Is Seidl's plan optimal for three electrons with a softened Coulomb repulsion?

On a continuous line, the unit cells from x = 0 to 12 have constant densities ρ = A 0.05, B 0.05, C 0.05, D 0.1, E 0.1, F 0.15, G 0.2, H 0.25, J 0.35, K 0.45, L 0.55, M 0.7. Pairs at distance d repel with w = 1/√(d² + 25). V is the least mean repulsion of any plan, a joint distribution of the 3 positions with density ρ.

Bounds on V are rounded outwards (lower ones down, upper ones up), and percentages come from the printed numbers. Numbers after “at least” are rounded down, and those after “within” up, as is the constant κ.

With ∫xρ = 26.1 and ∫x²ρ = 250.100, the mean d² of a pair is at most (250.100 − 681.21/3) = 23.03, which would need a fixed centre of mass. As w is falling and convex in d², V ≥ 0.432.

The running totals of ρ are 0.05, 0.1, 0.15, 0.25, 0.35, 0.5, 0.7, 0.95, 1.3, 1.75, 2.3, 3. Seidl's plan puts particles where they reach t, t + 1 and t + 2, for t uniform in (0, 1), moving linearly through
t | positions | repulsion, at the unrounded positions
0 | 0, 8.14, 10.45 | 0.372
0.05 | 1, 8.29, 10.55 | 0.388
0.1 | 2, 8.43, 10.64 | 0.406
0.15 | 3, 8.57, 10.73 | 0.426
0.25 | 4, 8.86, 10.91 | 0.446
0.3 | 4.5, 9, 11 | 0.456
0.35 | 5, 9.11, 11.07 | 0.468
0.5 | 6, 9.44, 11.29 | 0.490
0.7 | 7, 9.89, 11.57 | 0.510
0.75 | 7.2, 10, 11.64 | 0.514
0.95 | 8, 10.36, 11.93 | 0.529
1 | 8.14, 10.45, 12 | 0.531
Integrating over t gives V ≤ 0.4770843. The plan would be optimal if w were convex in d, but w is concave below d ≈ 3.54. The tangent at d = 6.37 stays under w down to 0, and using it on that stretch makes w convex and gives V ≥ 0.4606485. The two differ because neighbours come within 1.55.

A plan on cell centres becomes a continuous one, with the same distances, when all particles slide together across their cells. This one gives V ≤ 0.4760:
probability | cells | d | repulsion, rounded
0.05 | AJM | 8, 11, 3 | 0.1060 + 0.0828 + 0.1715 = 0.3603
0.05 | BKL | 8, 9, 1 | 0.1060 + 0.0971 + 0.1961 = 0.3992
0.05 | CLL | 8, 8, 0 | 0.1060 + 0.1060 + 0.2000 = 0.4120
0.1 | DLL | 7, 7, 0 | 0.1162 + 0.1162 + 0.2000 = 0.4324
0.1 | ELL | 6, 6, 0 | 0.1280 + 0.1280 + 0.2000 = 0.4560
0.15 | FKM | 4, 6, 2 | 0.1562 + 0.1280 + 0.1857 = 0.4699
0.2 | GKM | 3, 5, 2 | 0.1715 + 0.1414 + 0.1857 = 0.4986
0.2 | HJM | 1, 4, 3 | 0.1961 + 0.1562 + 0.1715 = 0.5238
0.05 | HKM | 2, 4, 2 | 0.1857 + 0.1562 + 0.1857 = 0.5276
0.05 | JJM | 0, 3, 3 | 0.2000 + 0.1715 + 0.1715 = 0.5430

For a lower bound, take any plan and round each coordinate up or down at random, independently and without bias, to a mesh of spacing h. That adds a variance of h²/6 on average, so if w″ ≤ κ the repulsion rises by at most κh²/6 for each pair, or κh²/2 in all. Here w″ peaks at d² = 37.5, and κ = 0.00162 suffices. Whatever the plan, each cell's weight goes equally to its ends, giving node occupations m. So for any potential u on the nodes, the rounded plan costs at least the mesh bound, Σmu + min(repulsion − Σu), minimized over all their configurations. For h = 1, with an optimal u rounded:
x = 0, 1, 2, 3, 4, 5, 6, 7, 8, 9, 10, 11, 12: m = 0.025, 0.05, 0.05, 0.075, 0.1, 0.125, 0.175, 0.225, 0.3, 0.4, 0.5, 0.625, 0.35; u = 0, 0.0156, 0.0335, 0.0541, 0.0762, 0.1014, 0.1295, 0.1596, 0.1847, 0.1962, 0.1948, 0.1807, 0.1541
Rounded down, Σmu is 0.48354 and the minimum is −0.01137, with particles at 1, 9 and 11.

Finer meshes, with upper bounds from sliding plans across cells of side h (the best of which stands for V in gap/V), give
h | nodes | mesh bound | κh²/2, rounded up | V ≥ | V ≤ | gap/V | time
1 | 13 | 0.4721 | 0.0009 | 0.4712 | 0.4760 | 1.0% | 0.01 s
1/2 | 25 | 0.47375 | 0.00021 | 0.47354 | 0.47457 | 0.22% | 0.02 s
1/4 | 49 | 0.474020 | 0.000051 | 0.473969 | 0.474232 | 0.055% | 0.03 s
1/8 | 97 | 0.474103 | 0.000013 | 0.474090 | 0.474155 | 0.014% | 0.1 s
1/16 | 193 | 0.4741233 | 0.0000032 | 0.4741201 | 0.4741359 | 0.0033% | 0.6 s
1/32 | 385 | 0.4741280 | 0.0000008 | 0.4741272 | 0.4741312 | 0.00084% | 5 s

In the finest mesh plan, particles can coincide, and the centre of mass has variance 0.60, against 1.2 in Seidl's. A particle's mean distance to its nearest neighbour, by its cell, is (uncertified)
cell | A | B | C | D | E | F | G | H | J | K | L | M
Seidl's plan | 7.71 | 6.86 | 6.00 | 5.21 | 4.49 | 3.78 | 3.17 | 2.63 | 2.18 | 1.82 | 1.90 | 1.74
mesh plan | 8.36 | 7.54 | 6.72 | 6.21 | 5.81 | 4.62 | 3.18 | 1.22 | 0.91 | 1.78 | 0.65 | 2.33

The best of these bounds are 0.4741272 ≤ V ≤ 0.4741312, so Seidl's plan is too high by at least 0.62%. Changing the range in w = 1/√(d² + s), and taking the better of the mesh h = 1/16 and the bounds from Seidl's plan:
s | V ≥ | V ≤ | Seidl's plan | which is
2.25 | 0.85199 | 0.85211 | 0.85211 | within 0.015%, but not proved optimal
9 | 0.649175 | 0.649220 | 0.649847 | too high by at least 0.096%
64 | 0.33202 | 0.33204 | 0.33431 | too high by at least 0.68%
225 | 0.19153 | 0.19154 | 0.19232 | too high by at least 0.40%